Overlapping pair projectors on a graph of six sites and eight bonds

Each site has d states, and Pᵢⱼ projects two sites on the pair state (i,j) = Σₖ|kk⟩/√d. Enclose the lowest eigenvalue E₀ of
  (a) H = −P₁₂ − P₁₃ − P₂₃ − P₂₄ − P₃₄ − P₃₅ − P₃₆ − P₅₆, with d = 4
  (b) H = −3P₁₂ − P₁₃ − P₂₃ − 3P₂₄ − P₃₄ − P₃₅ − P₃₆ − 4P₅₆, with d = 4
  (c) H = −3P₁₂ − P₁₃ − 2P₂₃ − 3P₂₄ − P₃₄ − P₃₅ − P₃₆ − 3P₅₆, with d = 3
  (d) H = −2P₁₂ − 2P₁₃ − 3P₂₃ − 2P₂₄ − 2P₃₄ − 3P₃₅ − 3P₃₆ − 3P₅₆, with d = 5

Bounds, including intermediate ones, are rounded outwards (lower ones down, upper ones up). Percentages come from the rounded numbers as printed.

(a) Giving each term its own lowest eigenvalue, E₀ ≥ −8. Two projectors that share a site obey PP′P = P/d², so their ranges overlap by 1/d. Divide each bond's coupling into weights w for its two ends. Around one site, Σ wP is then at most the top eigenvalue of the Gram matrix with diagonal w and other entries √(ww′)/d. That matrix is diagonal plus rank one, so a number λ, no less than any w, is at least that eigenvalue if Σ w/(dλ − (d − 1)w) ≤ 1. Split −H into the left sides of
  P₁₂ + (1/2)P₂₃ + P₂₄ ≤ 1.33, as 1/2.32 + 0.5/3.82 + 1/2.32 ≤ 0.9930
  P₁₃ + (1/2)P₂₃ + P₃₄ + (1/2)P₃₅ + (1/2)P₃₆ ≤ 1.5, as 1/3 + 0.5/4.5 + 1/3 + 0.5/4.5 + 0.5/4.5 = 1
  (1/2)P₃₅ + (1/2)P₅₆ ≤ 0.625, as 0.5/1 + 0.5/1 = 1
  (1/2)P₃₆ + (1/2)P₅₆ ≤ 0.625, as 0.5/1 + 0.5/1 = 1
So E₀ ≥ −4.08.

For an upper bound, take a + b with a = (1,2)(3,4)(5,6), b = (1,3)(2,4)(5,6). Two such products, drawn together, form loops, and overlap by d^(loops − pairs). Pᵢⱼ multiplies that by 1 if i and j are an odd number of steps apart on a loop, by 1/d if an even number, and by 1/d² if on different loops. So
  ⟨a|H|a⟩ = −(3 + 5/16) = −53/16
  ⟨a|b⟩ = 1/4, ⟨a|H|b⟩ = −(1/4)(5 + 1/4 + 2/16) = −43/32
  ⟨b|H|b⟩ = −(3 + 5/16) = −53/16
and ⟨H⟩ = [−53/16 + 2·(−43/32) − 53/16]/[1 + 2·(1/4) + 1] = −3.725.

Hence −4.08 ≤ E₀ ≤ −3.725, a gap of 11% of the trial energy's depth below the spectrum's mean (at −1/2). Numerically (uncertified) E₀ ≈ −3.8851, so the lower bound has 55% of the slack.

(b) Term by term, E₀ ≥ −15. Split −H into the left sides of
  3P₁₂ + P₂₃ + 3P₂₄ ≤ 3.89, as 3/6.56 + 1/12.56 + 3/6.56 ≤ 0.9943
  P₁₃ + P₃₄ ≤ 1.25, as 1/2 + 1/2 = 1
  P₃₅ + 2P₅₆ ≤ 2.12, as 1/5.48 + 2/2.48 ≤ 0.9890
  P₃₆ + 2P₅₆ ≤ 2.12, as 1/5.48 + 2/2.48 ≤ 0.9890
So E₀ ≥ −9.38.

For an upper bound, take a + b with a = (1,2)(3,4)(5,6), b = (1,3)(2,4)(5,6). So
  ⟨a|H|a⟩ = −(8 + 7/16) = −135/16
  ⟨a|b⟩ = 1/4, ⟨a|H|b⟩ = −(1/4)(12 + 1/4 + 2/16) = −99/32
  ⟨b|H|b⟩ = −(8 + 7/16) = −135/16
and ⟨H⟩ = [−135/16 + 2·(−99/32) − 135/16]/[1 + 2·(1/4) + 1] = −9.225.

Hence −9.38 ≤ E₀ ≤ −9.225, a gap of 1.9% of the trial energy's depth below the spectrum's mean (at −15/16). Numerically E₀ ≈ −9.2795, so the lower bound has 65% of the slack.

(c) Term by term, E₀ ≥ −15. Split −H into the left sides of
  3P₁₂ + (3/2)P₂₃ + 3P₂₄ ≤ 4.36, as 3/7.08 + 1.5/10.08 + 3/7.08 ≤ 0.9963
  P₁₃ + (1/2)P₂₃ + P₃₄ + (1/2)P₃₅ + (1/2)P₃₆ ≤ 1.72, as 1/3.16 + 0.5/4.16 + 1/3.16 + 0.5/4.16 + 0.5/4.16 ≤ 0.9935
  (1/2)P₃₅ + (3/2)P₅₆ ≤ 1.58, as 0.5/3.74 + 1.5/1.74 ≤ 0.9958
  (1/2)P₃₆ + (3/2)P₅₆ ≤ 1.58, as 0.5/3.74 + 1.5/1.74 ≤ 0.9958
So E₀ ≥ −9.24.

For an upper bound, take 2a + 2b + c with a = (1,2)(3,4)(5,6), b = (1,3)(2,4)(5,6), c = (1,4)(2,3)(5,6). So
  ⟨a|H|a⟩ = −(7 + 8/9) = −71/9
  ⟨a|b⟩ = 1/3, ⟨a|H|b⟩ = −(1/3)(11 + 2/3 + 2/9) = −107/27
  ⟨a|c⟩ = 1/3, ⟨a|H|c⟩ = −(1/3)(9 + 4/3 + 2/9) = −95/27
  ⟨b|H|b⟩ = −(7 + 8/9) = −71/9
  ⟨b|c⟩ = 1/3, ⟨b|H|c⟩ = −(1/3)(9 + 4/3 + 2/9) = −95/27
  ⟨c|H|c⟩ = −(5 + 10/9) = −55/9
and ⟨H⟩ = [4·(−71/9) + 8·(−107/27) + 4·(−95/27) + 4·(−71/9) + 4·(−95/27) − 55/9]/[4 + 8·(1/3) + 4·(1/3) + 4 + 4·(1/3) + 1] = −3485/387 ≤ −9.0051.

Hence −9.24 ≤ E₀ ≤ −9.0051, a gap of 3.2% of the trial energy's depth below the spectrum's mean (at −5/3). Numerically E₀ ≈ −9.0935, so the lower bound has 62% of the slack.

(d) Term by term, E₀ ≥ −20. Split −H into the left sides of
  2P₁₂ + (3/2)P₂₃ + 2P₂₄ ≤ 2.62, as 2/5.1 + 1.5/7.1 + 2/5.1 ≤ 0.9956
  2P₁₃ + (3/2)P₂₃ + 2P₃₄ + 2P₃₅ + 2P₃₆ ≤ 3.45, as 2/9.25 + 1.5/11.25 + 2/9.25 + 2/9.25 + 2/9.25 ≤ 0.9982
  P₃₅ + (3/2)P₅₆ ≤ 1.6, as 1/4 + 1.5/2 = 1
  P₃₆ + (3/2)P₅₆ ≤ 1.6, as 1/4 + 1.5/2 = 1
So E₀ ≥ −9.27.

For an upper bound, take 2a + 2b + c with a = (1,2)(3,4)(5,6), b = (1,3)(2,4)(5,6), c = (1,4)(2,3)(5,6). So
  ⟨a|H|a⟩ = −(7 + 13/25) = −188/25
  ⟨a|b⟩ = 1/5, ⟨a|H|b⟩ = −(1/5)(11 + 3/5 + 6/25) = −296/125
  ⟨a|c⟩ = 1/5, ⟨a|H|c⟩ = −(1/5)(10 + 4/5 + 6/25) = −276/125
  ⟨b|H|b⟩ = −(7 + 13/25) = −188/25
  ⟨b|c⟩ = 1/5, ⟨b|H|c⟩ = −(1/5)(10 + 4/5 + 6/25) = −276/125
  ⟨c|H|c⟩ = −(6 + 14/25) = −164/25
and ⟨H⟩ = [4·(−188/25) + 8·(−296/125) + 4·(−276/125) + 4·(−188/25) + 4·(−276/125) − 164/25]/[4 + 8·(1/5) + 4·(1/5) + 4 + 4·(1/5) + 1] ≤ −8.4695.

Hence −9.27 ≤ E₀ ≤ −8.4695, a gap of 10% of the trial energy's depth below the spectrum's mean (at −4/5).